Ising model on the hcp lattice, with J₁, J₁′, J₃, J₄′, J₅ and h

The infinite hcp lattice consists of the integer points (x, y, z) with x − y ≡ 0 mod 3 for even z and x − y ≡ 1 mod 3 for odd z, with metric R² = x² + xy + y² + 2z². Each site has a spin σ = ±1, and H = Σ J σᵢσⱼ − Σ h σᵢ, counting each pair once, with couplings labelled by symmetry class.

class | R² | example | pairs per site
1 | 3 | (0,0,0) to (1,1,0), Δz = 0 | 3
1′ | 3 | (0,0,0) to (1,0,1), Δz = ±1 | 3
3 | 8 | (0,0,0) to (0,0,2) | 1
4′ | 9 | (0,0,0) to (3,0,0), Δz = 0 | 3
5 | 11 | (0,0,0) to (1,1,2) | 6

Bound the ground-state energy per site, E₀, for (J₁, J₁′, J₃, J₄′, J₅, h) = (6, −3, 3, 2, −1, 22), (20, 7, −2, 3, −3, 88), (10, 2, 6, −9, 4, 116), (8, 3, 4, −1, 1, 1) and (4, 2, 1, −1, 2, 61).

With spatial averages M = ⟨σ⟩ and C = ⟨σᵢσⱼ⟩, the energy per site is E = 3J₁C₁ + 3J₁′C₁′ + J₃C₃ + 3J₄′C₄′ + 6J₅C₅ − hM. An inequality that holds in every state of a small cluster can be averaged over all the cluster's symmetry images. That makes it a linear constraint on these moments in any configuration, periodic or not. Below, a, b, c, … are the values on a cluster's sites, in order, and brackets give the classes of their pairs. Each step adds a constraint that the last optimum violates, and minimizes E again. The steps were picked from a wider search, with the final certificate known.

For (6, −3, 3, 2, −1, 22), E = −22M + 18C₁ − 9C₁′ + 3C₃ + 6C₄′ − 6C₅. Term by term, E ≥ −64 at the moments (M, C₁, C₁′, C₃, C₄′, C₅) = (1, −1, 1, −1, −1, 1).
On the pair a (0,0,0), b (1,1,0) [in class 1], L₁ = ⟨(1−a)(1−b)⟩ = 1 − 2M + C₁ ≥ 0. It was −2 at the last optimum; now linear programming gives E ≥ −42 at (0, −1, 1, −1, −1, 1).
On the regular tetrahedron a (2,−1,0), b (0,0,0), c (1,1,0), d (1,0,1) [ab, ac, bc in class 1; ad, bd, cd in 1′], ⟨(a+b+c−d−1)²⟩ = 5 − 4M + 6C₁ − 6C₁′ ≥ 1, as the sum is odd, so L₂ = 2 − 2M + 3C₁ − 3C₁′ ≥ 0. It was −4; now E ≥ −30 at (0, −1, −1/3, −1, −1, 1).
On the tetrahedron a (0,0,0), b (3,0,0), c (0,3,0), d (1,1,2) [ab, ac, bc in 4′; ad, bd, cd in 5], ⟨(a+b+c−d−1)²⟩ = 5 − 4M + 6C₄′ − 6C₅ ≥ 1, so L₃ = 2 − 2M + 3C₄′ − 3C₅ ≥ 0. It was −4; now E ≥ −22 at (0, −1, −1/3, −1, −1, −1/3).
On the rhombus a (2,−1,0), b (0,0,0), c (3,0,0), d (1,1,0) [ab, ac, ad, bd, cd in 1; bc in 4′], ⟨(a+b+c+d−1)²⟩ = 5 − 8M + 10C₁ + 2C₄′ ≥ 1, so L₄ = 2 − 4M + 5C₁ + C₄′ ≥ 0. It was −4; now E ≥ −98/5 at (2/5, −1/5, 1/5, −1, 3/5, 1).
On (0,0,0), (0,0,2) [in class 3], L₅ = ⟨(1−a)(1−b)⟩ = 1 − 2M + C₃ ≥ 0. It was −4/5; now E ≥ −86/5 at (2/5, −1/5, 1/5, −1/5, 3/5, 1).
On the tetrahedron a (0,0,0), b (3,0,0), c (1,1,0), d (2,−1,2) [ac, bc in 1; ab in 4′; ad, bd, cd in 5], ⟨(a+b+c−d−1)²⟩ = 5 − 4M + 4C₁ + 2C₄′ − 6C₅ ≥ 1, so L₆ = 2 − 2M + 2C₁ + C₄′ − 3C₅ ≥ 0. It was −8/5; now E ≥ −16 at (1/2, 0, 1/3, 0, 0, 1/3).
The certificate is E + 16 = 3L₂ + (5/4)L₃ + (3/2)L₄ + 3L₅ + (3/4)L₆, in which no term is negative. From above, a search of periodic cells suggests σ = −1 only at (0,0,0), (1,0,3), with periods (1,1,2), (1,1,−2), (−2,4,0) (8-site cell). Per cell 12 of 24, 8 of 24, 4 of 8, 12 of 24 and 16 of 48 pairs are antiparallel, which matches the optimum, so E₀ = −16.
Relative to the ordering energy (a uniformly random configuration’s energy minus this one’s), 16, the gap went 300%, 163%, 88%, 38%, 23%, 7.5%, 0, and dropping one constraint reopens it to 38% (L₂), 21% (L₃), 38% (L₄), 19% (L₅) or 7.5% (L₆). For general couplings the multipliers are (3h − 6J₁ − 6J₃ − 6J₄′)/4 on L₁, −J₁′ on L₂, (18J₄′ + 8J₅ + h − 6J₁ − 4J₁′ − 2J₃)/16 on L₃, (6J₁ + 4J₁′ + 2J₃ + 6J₄′ + 8J₅ − h)/8 on L₄, J₃ on L₅ and (6J₁ + 4J₁′ + 2J₃ − 18J₄′ − 40J₅ − h)/16 on L₆. Varying J₄′ alone, the proof holds for 8/9 ≤ J₄′ ≤ 2.

For (20, 7, −2, 3, −3, 88), E = −88M + 60C₁ + 21C₁′ − 2C₃ + 9C₄′ − 18C₅. With L₁ to L₆, E ≥ −220/3 at (1/3, −1/3, −1, 1, 1, 5/9).
On the triangular bipyramid a (1,0,−1), b (2,−1,0), c (0,0,0), d (1,1,0), e (1,0,1) [bc, bd, cd in 1; ab, ac, ad, be, ce, de in 1′; ae in 3], ⟨(a+b+c+d+e−2)²⟩ = 9 − 20M + 6C₁ + 12C₁′ + 2C₃ ≥ 1, so L₇ = 4 − 10M + 3C₁ + 6C₁′ + C₃ ≥ 0. It was −16/3; now E ≥ −164/3 at (1/3, −1/3, −1/9, 1, 1, 5/9).
On a (2,−1,0), b (0,0,0), c (1,1,0), d (−1,2,0), e (0,0,2), f (1,1,2) [ab, ac, bc, bd, cd, ef in 1; be, cf in 3; ad in 4′; ae, af, bf, ce, de, df in 5], ⟨(a+b+c+d−e−f−1)²⟩ = 7 − 4M + 12C₁ − 4C₃ + 2C₄′ − 12C₅ ≥ 1, so L₈ = 3 − 2M + 6C₁ − 2C₃ + C₄′ − 6C₅ ≥ 0. It was −4; now E ≥ −516/11 at (6/11, 1/11, 1/33, 1, −3/11, 1/33).
On (0,0,0), (3,0,0) [in class 4′], L₉ = ⟨(1−a)(1−b)⟩ = 1 − 2M + C₄′ ≥ 0. It was −4/11; now E ≥ −93/2 at (1/2, 0, 1/6, 0, 0, 1/3).
The certificate is E + 93/2 = (107/8)L₁ + (29/8)L₄ + (1/2)L₅ + (7/2)L₇ + 3L₈ + (19/8)L₉. Take σ = −1 only at (0,0,0), (0,2,1), with periods (1,1,2), (1,1,−2), (−2,4,0) (8-site cell). Per cell 12 of 24, 10 of 24, 4 of 8, 12 of 24 and 16 of 48 pairs are antiparallel, which matches the optimum, so E₀ = −93/2.
Relative to the ordering energy, 93/2, the gap went 58%, 18%, 0.88%, 0, and dropping one constraint reopens it to 8.2% (L₁), 29% (L₄), 53% (L₇), 18% (L₈) or 0.88% (L₉). Dropping just L₅ costs nothing. As M = 1/2 − (5/8)L₁ + (1/8)L₄ − (1/8)L₉, any configuration within ε of E₀ has 1/2 − (1/19)ε ≤ M ≤ 1/2 + (1/29)ε.

For (10, 2, 6, −9, 4, 116), E = −116M + 30C₁ + 6C₁′ + 6C₃ − 27C₄′ + 24C₅. With L₁ to L₉, E ≥ −129 at (1, 1, 1/3, 1, 1, −1).
On (0,0,0), (1,1,2) [in class 5], L₁₀ = ⟨(1−a)(1−b)⟩ = 1 − 2M + C₅ ≥ 0. It was −2; now E ≥ −85 at (1/3, −1/3, 1/9, −1/3, 1, −1/3).
On the rectangle a (0,0,0), b (1,1,0), c (0,0,2), d (1,1,2) [ab, cd in 1; ac, bd in 3; ad, bc in 5], ⟨(a+b+c+d−1)²⟩ = 5 − 8M + 4C₁ + 4C₃ + 4C₅ ≥ 1, so L₁₁ = 1 − 2M + C₁ + C₃ + C₅ ≥ 0. It was −2/3; now E ≥ −84 at (1/2, 0, 1/6, 0, 1, 0).
On a (0,0,0), b (1,1,0), c (−1,2,0), d (0,0,2), e (1,1,2) [ab, ac, bc, de in 1; ad, be in 3; ae, bd, cd, ce in 5], ⟨(a+b+c+d+e−2)²⟩ = 9 − 20M + 8C₁ + 4C₃ + 8C₅ ≥ 1, so L₁₂ = 2 − 5M + 2C₁ + C₃ + 2C₅ ≥ 0. It was −1/2; now E ≥ −417/5 at (3/5, 1/5, 1/5, 1/5, 1, 1/5).
On a (0,0,0), b (1,1,0), c (−1,2,0), d (0,0,2), e (1,1,2), f (−1,2,2) [ab, ac, bc, de, df, ef in 1; ad, be, cf in 3; ae, af, bd, bf, cd, ce in 5], ⟨(a+b+c+d+e+f−3)²⟩ = 15 − 36M + 12C₁ + 6C₃ + 12C₅ ≥ 1, so L₁₃ = 7 − 18M + 6C₁ + 3C₃ + 6C₅ ≥ 0. It was −4/5; now E ≥ −83 at (2/3, 1/3, 2/9, 1/3, 1, 1/3).
On (0,0,0), (1,0,1) [in class 1′], L₁₄ = ⟨(1−a)(1−b)⟩ = 1 − 2M + C₁′ ≥ 0. It was −1/9; now E ≥ −247/3 at (2/3, 1/3, 1/3, 1/3, 1, 1/3).
On a (2,−1,0), b (0,0,0), c (1,1,0), d (1,0,1), e (2,−1,2), f (0,0,2), g (1,1,2) [ab, ac, bc, ef, eg, fg in 1; ad, bd, cd, de, df, dg in 1′; ae, bf, cg in 3; af, ag, be, bg, ce, cf in 5], ⟨(a+b+c+d+e+f+g−4)²⟩ = 23 − 56M + 12C₁ + 12C₁′ + 6C₃ + 12C₅ ≥ 1, so L₁₅ = 11 − 28M + 6C₁ + 6C₁′ + 3C₃ + 6C₅ ≥ 0. It was −2/3; now E ≥ −245/3 at (2/3, 1/3, 4/9, 1/3, 1, 1/3).
The certificate is E + 245/3 = 23L₁ + (5/2)L₅ + 17L₁₀ + (1/6)L₁₃ + L₁₅ + 27(1 − C₄′). Take σ = −1 only where 4x + 3z ≡ 0, 7 mod 12 (12-site cell). Per cell 12 of 36, 10 of 36, 4 of 12, 0 of 36 and 24 of 72 pairs are antiparallel, which matches the optimum, so E₀ = −245/3.
Relative to the ordering energy, 245/3, the gap went 58%, 4.1%, 2.9%, 2.1%, 1.6%, 0.82%, 0, and dropping one constraint reopens it to 4.1% (L₁), 4.1% (L₅), 14% (L₁₀), 0.16% (L₁₃) or 0.82% (L₁₅). The simpler choice of σ = −1 only where 2x + 3z ≡ 0 mod 6 (6-site cell) has moments (2/3, 1/3, 1/3, 1, 1, 1/3), so the certificate's nonzero terms are L₅ = 2/3, L₁₃ = 2 and L₁₅ = 4/3, and it lies (5/2)·(2/3) + (1/6)·2 + 4/3 = 10/3 above the lower bound.

For (8, 3, 4, −1, 1, 1), E = −M + 24C₁ + 9C₁′ + 4C₃ − 3C₄′ + 6C₅. With L₁ to L₁₅, E ≥ −45 at (−1, −1, −1, −1, 1, −1).
On (0,0,0), (1,1,0), (−1,2,0) [all pairs in class 1], (a+b+c)² ≥ 1 gives L₁₆ = 1 + 3C₁ ≥ 0. It was −2; now E ≥ −88/3 at (−2/3, −1/3, −1, −1, 1, −1).
On (0,0,0), (1,0,1), (1,1,2) [ab, bc in 1′; ac in 5], (a+b+c)² ≥ 1 gives L₁₇ = 1 + 2C₁′ + C₅ ≥ 0. It was −2; now E ≥ −61/3 at (−2/3, −1/3, 0, −1, 1, −1).
On (0,0,0), (1,1,0), (0,0,2) [ab in 1; ac in 3; bc in 5], (a+b+c)² ≥ 1 gives L₁₈ = 1 + C₁ + C₃ + C₅ ≥ 0. It was −4/3; now E ≥ −94/5 at (−1/5, −1/3, −2/3, −1, 1, 1/3).
On (0,0,0), (1,0,1), (0,0,2) [ab, bc in 1′; ac in 3], (a+b+c)² ≥ 1 gives L₁₉ = 1 + 2C₁′ + C₃ ≥ 0. It was −4/3; now E ≥ −52/3 at (0, −1/3, −1/3, −1/3, 1, −1/3).
On the sites of L₇, ⟨(a+b+c+d+e)²⟩ = 5 + 6C₁ + 12C₁′ + 2C₃ ≥ 1, so L₂₀ = 2 + 3C₁ + 6C₁′ + C₃ ≥ 0. It was −4/3; now E ≥ −33/2 at (0, −1/3, −1/6, 0, 1, −2/3).
On the sites of L₁₅, ⟨(a+b+c+d+e+f+g)²⟩ = 7 + 12C₁ + 12C₁′ + 6C₃ + 12C₅ ≥ 1, so L₂₁ = 1 + 2C₁ + 2C₁′ + C₃ + 2C₅ ≥ 0. It was −4/3; now E ≥ −13 at (0, −1/3, 0, −1, 1, 1/3).
The certificate is E + 13 = (1/2)L₅ + (11/2)L₁₆ + (1/2)L₂₀ + 3L₂₁ + 3(1 − C₄′). Take σ = −1 only where 4x + 3z ≡ 0, 1, 3, 5, 8, 10 mod 12 (12-site cell). Per cell 24 of 36, 18 of 36, 12 of 12, 0 of 36 and 24 of 72 pairs are antiparallel, which matches the optimum, so E₀ = −13.
Relative to the ordering energy, 13, the gap went 246%, 126%, 56%, 45%, 33%, 27%, 0, and dropping one constraint reopens it to 62% (L₁₆), 3.8% (L₂₀) or 27% (L₂₁). Dropping just L₅ costs nothing. For general couplings the multipliers are (6J₃ − 3J₁′ − 12J₅ − 2h)/2 on L₅, (3J₁′ − 6J₃ + 12J₅ + 3h)/2 on L₁₁, (4J₁ − 3J₁′ + 2J₃ − 8J₅ − h)/4 on L₁₆, (3J₁′ − 2J₃ + h)/4 on L₂₀, (6J₃ − 3J₁′ − 3h)/4 on L₂₁ and −3J₄′ on (1 − C₄′). Varying J₅ alone, the proof holds for 1 ≤ J₅ ≤ 13/12.

For (4, 2, 1, −1, 2, 61), E = −61M + 12C₁ + 6C₁′ + C₃ − 3C₄′ + 12C₅. With L₁ to L₂₁, E ≥ −233/7 at (5/7, 3/7, 3/7, 3/7, 1, 3/7).
On a (0,0,0), b (1,1,0), c (−1,2,0), d (0,3,0), e (1,0,1), f (−1,1,1), g (0,2,1), k (0,0,2), l (1,1,2), m (−1,2,2), o (0,3,2), add these lines, whose means follow the arrows:
  −6(a + b + c + e + f + g + k + l + m) → −54M
  ab + ac + bc + ef + eg + fg + kl + km + lm → 9C₁
  5dg + ae + af + be + bg + cf + cg + ek + el + fk + fm + gl + gm + go → 18C₁′
  ak + bl + cm → 3C₃
  −ko − 5ad → −6C₄′
  al + am + bk + bm + ck + cl → 6C₅
  bf + ce + em + fl − 4ag → 0, in a further class 2, with R² = 6
Over 2¹¹ states the least sum is −28, so L₂₂ = 28 − 54M + 9C₁ + 18C₁′ + 3C₃ − 6C₄′ + 6C₅ ≥ 0. It was −8/7; now E ≥ −299/9 at (7/9, 5/9, 5/9, 5/9, 1, 5/9).
The certificate is E + 299/9 = (23/2)L₁ + (5/6)L₅ + (35/3)L₁₀ + 5L₁₄ + (1/18)L₂₂ + (8/3)(1 − C₄′). Take σ = −1 only at (0,0,0), (1,0,3), with periods (3,0,0), (0,3,0), (0,0,6) (18-site cell). Per cell 12 of 54, 12 of 54, 4 of 18, 0 of 54 and 24 of 108 pairs are antiparallel, which matches the optimum, so E₀ = −299/9.
Relative to the ordering energy, 299/9, the gap went 0.19%, 0, and dropping one constraint reopens it to 3.9% (L₁), 3.3% (L₅), 23% (L₁₀), 3.3% (L₁₄) or 0.19% (L₂₂). The simpler choice of σ = +1 everywhere has moments (1, 1, 1, 1, 1, 1), so the certificate's nonzero term is L₂₂ = 4, and it lies (1/18)·4 = 2/9 above the lower bound.

The searches whose results were kept took 1 s.